Dicke model of 5 + 1 qubits

Qubits with Pauli matrices X, Y, Z form groups of N = 5 and 1, and Σₛ sums over group s. They couple to an untruncated mode through q = a + a† and yₛ = ΣₛXᵢ/√Nₛ. In units of a's quantum,
H = a†a + Σ₁Zᵢ + 2Σ₂Zᵢ + 0.3qy₁ + 0.4qy₂.
Enclose the ground energy E over all spin sectors, and ⟨q²⟩.

Bounds and percentage ranges are rounded outwards (lower ends down, upper ends up), and product states' energies are rounded up. Gaps and percentage errors come from the printed numbers.

With |A|² = A†A, a†a = |a − a†|²/4 + q²/4 − 1/2, so the commuting coordinates x = (q, y₁, y₂) have the potential xᵀKx/4, with K = [1, 0.6, 0.8; 0.6, 0, 0; 0.8, 0, 0]. The qubits' splittings are Δ = 2, 4. If each group were an oscillator (Holstein–Primakoff), the squared frequencies would be the eigenvalues of diag(1, 2, 4)(K + diag(0, 2, 4)), so z³ − 21z² + 80.72z − 42.24 = 0 and z ≈ 0.620, 4.21, 16.2. The unrounded roots estimate E as (Σ√z − 7)/2 − 7 ≈ −7.06966. A product state with ⟨X⟩ = 0, 0, and each mode in its best Gaussian state, gives E ≤ −7.00000. Ritz's method on 372 permutation-symmetric states about it gives E ≤ −7.06831, a gain of C ≈ 0.0683.

From below, subtract |A|²/4 for one operator A on each mode and each qubit, as if the ground state were a Gaussian in x.
For a: A = (a − a†) + 0.898q + 0.21y₁ + 0.165y₂. Its commutator leaves (0.898 − 1)/2 = −0.051.
For a qubit of group 1: A = −icY + 1.422(X − y₁/√5) + (0.295q + 1.405y₁ − 0.008y₂)/√5. Its own X has the weight 1.422 + (1.405 − 1.422)/5 = 1.4186, so c = 2/1.4186 ≈ 1.40984 makes the commutator supply Z. In the sum over the group, Σ(X − y/√N)² = N − y² and its cross terms cancel, so the group costs 5(c² + 1.422²)/4 ≤ 5.01217.
For the single qubit: A = −icY + 0.324q − 0.011y₁ + 2.016y₂, with c = 4/2.016. Adding 2.024²(y₂² − 1)/4 = 0 makes its cost (c² + 2.024²)/4 ≤ 2.00834.
Let W's rows be the linear forms in x that end each A. What is left of K is
K + diag(0, 1.422², 2.024²) − WᵀW = [0.001595, 0.000509, 0.001006; 0.000509, 0.003838, −0.001234; 0.001006, −0.001234, 0.005031].
That is positive semidefinite, with the nonzero pivots 0.0016, 0.0037, 0.0037, so E ≥ −0.051 − 5.01217 − 2.00834 = −7.07151.

With more digits, and with parts of W left out:
restriction | lower bound | gap/C | time
no x in the mode's A (adiabatic) | −7.501 | 6.3 | 10 ms
W diagonal | −7.909 | 12 | 10 ms
no q in the qubits' A | −7.265 | 2.9 | 10 ms
no y in the mode's A | −7.093 | 0.36 | 10 ms
no restriction | −7.06895 | 0.0094 | 10 ms
The oscillator estimate is too low by 1.0% to 2.0% of C.

Re-optimized squares give H + 0.01q² ≥ −7.05704 and H − 0.01q² ≥ −7.08122. Subtracting E ≤ −7.06831 and dividing shows 1.127 ≤ ⟨q²⟩ ≤ 1.291 in the ground state, where a's vacuum has 1.

With one thing changed, and C taken afresh in each row:
change | product state's ⟨X⟩ | its energy | oscillator estimate | E | gap/C
mode–qubit couplings × 0.25 | 0, 0 | −7.0000000 | −7.0038997 | [−7.0038983, −7.0038961] | 5.6e-4
× 0.5 | 0, 0 | −7.000000 | −7.015909 | [−7.015878, −7.015848] | 0.0019
× 0.75 | 0, 0 | −7.00000 | −7.03707 | [−7.03690, −7.03672] | 0.0049
× 1.5 | 0, 0 | −7.0000 | −7.1980 | [−7.1887, −7.1814] | 0.040
× 2 | 0.602, 0.747 | −7.296 | unstable | [−7.654, −7.511] | 0.67
each N × 4 | 0, 0 | −28.00000 | −28.06966 | [−28.06948, −28.06930] | 0.0026
each N × 20 | 0, 0 | −140.000000 | −140.069657 | [−140.069622, −140.069584] | 5.5e-4